The Hartree–Fock weight in pyrazolo[1,5-a]pyrimidine, from energy moments

Pyrazolo[1,5-a]pyrimidine, C₆H₅N₃, has the SMILES c1cnc2ccnn2c1, whose order numbers its heavy atoms. It is held planar, with these (y, z) in Å: C1 (−0.67, −1.97), C2 (0.76, −1.93), N3 (1.46, −0.82), C4 (0.78, 0.34), C5 (1.16, 1.68), C6 (−0.04, 2.40), N7 (−1.14, 1.62), N8 (−0.63, 0.37), C9 (−1.36, −0.78). Hydrogens lie on the outer bisectors, with C–H = 1.09 Å. Ĥ is the Coulomb Hamiltonian of 8 of its 10 valence π electrons (54 electrons in all are frozen) in 8 orbitals: π₂² π₃² π₄² π₅² of Hartree–Fock (RHF) in 6-31G, and the 4 virtual π combinations closest to the STO-3G space. Its rounded integrals define a finite-basis problem, not the continuum one. Energies are in mEh, with totals counted from E(RHF) = −393.234 Eh. The Fock levels are π₂ −515 (32% on N3), π₃ −457 (25% on C9), π₄ −358 (24% on C6), π₅ −308 (34% on C5), π₆ 149 (31% on C9), π₇ 187 (25% on C4), π₈ 319 (34% on C6) and π₉ 396 (21% on C4). Percentages are uncertified weights of orbitals on atoms and, below, of vectors in excitations i → a of the RHF determinant (only the largest are listed).

ψ is the lowest of 1764 ¹A′ states (in Cs), with energy E₀. Bound w = |⟨Φ|ψ⟩|², for the RHF determinant Φ, from its Lanczos coefficients a_k (diagonal) and b_k, which encode its energy moments, and a sharp floor under the second level. Bounds are rounded outwards. Widths are taken from the printed bounds; other table entries, intermediate steps and diagnostics use unrounded values.

As exceptions, (V/D)², the share of the variance and the share of the slack come from the printed numbers.

The second ¹A′ level (32% π₅ → π₇), rounded down, is β = 137. A verified Cholesky factorization of Ĥ − β plus a rank-one term proves that only ψ lies below it (this step needs the whole matrix, and is not timed below). So w is Φ's whole weight below 137. These are the heaviest excitations in ψ, each with the norm V and mean energy D of its part of ĤΦ, and the first-order weight (V/D)² (all uncertified):
excitation | coupling V | energy D | (V/D)² | weight in ψ
π₄ π₅ → π₆ π₇ | 67 | 694 | 0.0093 | 0.011
π₄² → π₇² | 62 | 656 | 0.0089 | 0.0083
π₅² → π₆² | 37 | 641 | 0.0033 | 0.0056
π₂ π₅ → π₆ π₉ | 58 | 1052 | 0.0030 | 0.0056
π₃ π₄ → π₇ π₈ | 57 | 949 | 0.0036 | 0.0056

Their V² make up 23% of the variance, b₁² = 266.34². With a₁ = 0, Cantelli's inequality gives w ≥ 137²/(137² + 266.34²) ≈ 0.209. Next, a₂ = 857.63, so the Ritz values are 428.815 ∓ √(428.815² + 266.34²) = −75.98 and 933.61. As E₀ is below the first, averaging (Ĥ − 933.61)² in Φ gives w ≤ (266.34² + 933.61²)/1009.59² ≈ 0.925 (Gauss). For the other side, the pivots of the Lanczos matrix minus β start from d₁ = −137, with d₂ = 857.63 − 137 + 266.34²/137 = 1238.4. Closing the chain with a* = β + b₂²/d₂ = 137 + 422.19²/1238.4 = 280.9 makes β an eigenvalue, with the levels −128.7, 137 and 1130.3 (Gauss–Radau) and the lowest eigenvector (1, −0.4832, 0.4980). No spectrum with these moments has less weight below β (Chebyshev–Markov–Stieltjes), so w ≥ 1/(1 + 0.4832² + 0.4980²) ≈ 0.674.

Repeating this for 10 steps (10 ms to find a_k and b_k), the lowest levels also enclose E₀ (Lehmann, Ritz). The last column uses the uncertified w = 0.8799:
k | a_k | b_k | d_k | a* | E₀ ≥ | E₀ ≤ | w ≥ | w ≤ | width/(1 − w)
1 | 0 | 266 | −137 | −381 | −517.8 | 0 | 0.209 | 1 | 6.6
2 | 858 | 422 | 1238 | 281 | −128.7 | −75.9 | 0.674 | 0.925 | 2.1
3 | 1371 | 645 | 1090 | 519 | −97.2 | −86.3 | 0.824 | 0.898 | 0.62
4 | 1624 | 804 | 1105 | 721 | −91.8 | −88.6 | 0.862 | 0.889 | 0.22
5 | 1884 | 909 | 1163 | 847 | −90.41 | −89.40 | 0.8740 | 0.8839 | 0.082
6 | 1937 | 934 | 1089 | 938 | −90.03 | −89.66 | 0.8778 | 0.8820 | 0.035
7 | 1914 | 953 | 975 | 1068 | −89.92 | −89.77 | 0.8790 | 0.8809 | 0.016
8 | 2079 | 1004 | 1011 | 1135 | −89.881 | −89.826 | 0.87956 | 0.88038 | 0.0068
9 | 2104 | 985 | 969 | 1138 | −89.868 | −89.846 | 0.87975 | 0.88011 | 0.0030
10 | 1974 | 892 | 836 | 1089 | −89.8628 | −89.8549 | 0.87982 | 0.87998 | 0.0013

At k = 3, 76% of the slack is in the lower bound, whose spectrum puts 0.10 at 137. The true second level has 7.1×10⁻⁶, and the heaviest excited levels have 0.0064 at 155 (63% π₅ → π₆), 0.011 at 417 (14% π₄ π₅ → π₆ π₇) and 0.0054 at 592 (6.7% π₂ π₅ → π₆ π₇), uncertified. Lowering β to 24 or −44 would leave w ≥ 0.687 or 0.298. Knowing E₀ = −89.86 would give Eckart's w ≥ 137/226.86 ≈ 0.603, and Gordon's w ≤ 1/(1 + (89.86/266.34)²) ≈ 0.898, and then [0.845, 0.886] at k = 2, [0.8725, 0.8818] at k = 3 and [0.8778, 0.8807] at k = 4.